Confining the equilibrium size of ¹A₁ in two electrons on charges 1/2, 1/3, 1/3, 1/3 and 1/3 (trigonal bipyramid)

Two electrons move in the continuum around fixed point charges: X(1) and X(2) are the poles of a trigonal bipyramid with every edge R, and X(3), X(4) and X(5) go round its equator. In atomic units Ĥ = h₁ + h₂ + 1/r₁₂ + C/R, with h = −∇²/2 − (1/2)/r_X(1) − (1/3)/r_X(2) − (1/3)/r_X(3) − (1/3)/r_X(4) − (1/3)/r_X(5). Here C/R is the centres' exact repulsion, so C is 6·(1/9)/1 + 3·(1/6)/1 + (1/6)/1.633 ≈ 1.269. The point group is C3v, with X(1) at (0, 0, 0.74)R, X(2) at (0, 0, −0.89)R and X(3) at (0.58, 0, −0.07)R and the others placed by symmetry. E(R) is the lowest level in ¹A₁ (totally symmetric). Where is its minimum, with the shape held fixed?

Bounds are rounded outwards (lower ones down, upper ones up), C is rounded down in the bound for small R, and each chord's constant term comes from its rounded slope. Gaps and percentages come from the printed numbers, and the gaps are rounded up.

At each size, h is replaced by certified lower bounds on its levels, and 1/r₁₂ by the smaller (Q r₁₂ Q)⁻¹ on a set Q of orbital pairs. That is Bazley's lower bound on E, and it also gives a ρ below the next level. A normalized ψ of K correlated Gaussians gives the upper bound λ, with residual r = (Ĥ − λ)ψ. For a shift c that makes Ĥ + c positive, (Ĥ − E)(Ĥ − ρ)/(Ĥ + c) ≥ 0. This weighted form of Temple's inequality puts E within the gap μ(ρ + c)/(ρ − λ) of λ, for a certified μ ≥ ⟨r|(Ĥ + c)⁻¹|r⟩, rounded up far enough to cover the rounding of λ. An uncertified scan with a small basis locates the well and guides the choice of sizes. At R = 2.03, where ρ = −0.260 and c = 1.566:

K | λ | weighted gap
8 | −0.4530 | 0.00526·1.306/0.1930 ≤ 0.0356
16 | −0.45484 | 0.00120·1.306/0.19484 ≤ 0.00805
32 | −0.45523 | 0.000211·1.306/0.19523 ≤ 0.00142
64 | −0.455303 | 2.73×10⁻⁵·1.306/0.195303 ≤ 0.000183
128 | −0.4553122 | 4.26×10⁻⁶·1.306/0.1953122 ≤ 0.0000285

The well's lowest upper bound is U = −0.4553122, at R = 2.03. Other sizes, each with its own c, can do with fewer Gaussians where they lie well above that:

R | Bazley | ρ | K | λ | weighted gap | best lower bound L | seconds
0.8 | −0.1131 | 0.260 | 8 | −0.0918 | 0.00611·2.675/0.3518 ≤ 0.0465 | −0.1131 | 7.5
1.55 | −0.4476 | −0.195 | 32 | −0.43457 | 0.000164·1.577/0.23957 ≤ 0.00108 | −0.43565 | 11
1.92 | −0.4642 | −0.250 | 128 | −0.4545079 | 4.70×10⁻⁶·1.36/0.2045079 ≤ 0.0000313 | −0.4545392 | 60
2.005 | −0.4646 | −0.258 | 128 | −0.4552669 | 3.67×10⁻⁶·1.32/0.1972669 ≤ 0.0000246 | −0.4552915 | 63
2.03 | −0.4643 | −0.260 | 128 | −0.4553122 | 4.26×10⁻⁶·1.306/0.1953122 ≤ 0.0000285 | −0.4553407 | 64
2.065 | −0.4641 | −0.263 | 128 | −0.4552554 | 4.83×10⁻⁶·1.293/0.1922554 ≤ 0.0000325 | −0.4552879 | 67
2.16 | −0.4627 | −0.269 | 128 | −0.4544753 | 4.20×10⁻⁶·1.254/0.1854753 ≤ 0.0000284 | −0.4545037 | 61
2.7 | −0.4455 | −0.315 | 32 | −0.43931 | 0.000220·1.046/0.12431 ≤ 0.00186 | −0.44117 | 11
5.5 | −0.3351 | −0.284 | 8 | −0.3312 | 0.00560·0.646/0.0472 ≤ 0.0767 | −0.3351 | 7.5
12 | −0.2412 | −0.237 | 8 | −0.2384 | 0.00386·0.718/0.0014 ≤ 1.9797 | −0.2412 | 7.3

Scaling lengths by R turns R²Ĥ into a kinetic energy plus R times a fixed potential, so R²E is concave and lies above its chords. Between sizes a and b, R²(E − U) is therefore at least its own chord less |U|(R − a)(b − R). Give each size with L > U the reach w = R√((L − U)/|U|), rounded down. By Cauchy–Schwarz, E stays above U between two sizes whose reaches add up to more than the step between them:

R | L − U | w | w + next w, against the step
0.8 | 0.3422122 | 0.693 | 1.015 > 0.75
1.55 | 0.0196622 | 0.322 | 0.4011 > 0.37
1.92 | 0.0007730 | 0.0791 | 0.0926 > 0.085
2.005 | 0.0000207 | 0.0135 | —
2.03 | −0.0000285 | no reach | —
2.065 | 0.0000243 | 0.015 | 0.106 > 0.095
2.16 | 0.0008085 | 0.091 | 0.566 > 0.54
2.7 | 0.0141422 | 0.475 | 3.295 > 2.8
5.5 | 0.1202122 | 2.82 | 11.04 > 6.5
12 | 0.2141122 | 8.22 | —

For small R, uniting the centres and dropping the electrons' repulsion (1s², charge 11/6) gives E ≥ −121/36 + 1.2687/R, which is at least −0.19 up to R = 0.4. Its reach there is 0.305, and 0.998 > 0.4 joins it to R = 0.8. For large R, the lowest level of h is above −0.2276 at R = 12 and never falls on stretching (Lieb and Simon), so from there on E ≥ −0.4552 > U. Over all R, then, E is lowest between R = 2.005 and 2.065 (±1.5%). The chords there, rounded down to R²E ≥ 1.8693652 − 1.8452112R and 1.8957067 − 1.8581873R, keep E above −0.455343 and −0.455353, so that minimum is in [−0.455353, −0.4553122]. The minimum is between 0.2747566 and 0.274798 below separated centres with one 1s electron on a charge 1/2 and one 1s electron on a charge 1/3 (−1/8 − 1/18 = −13/72), a depth known to ±0.0075%. Other ways of breaking up, or of changing shape, may lie lower. Bazley's bounds alone first exceed U at R = 1.55 and 2.7, going outwards.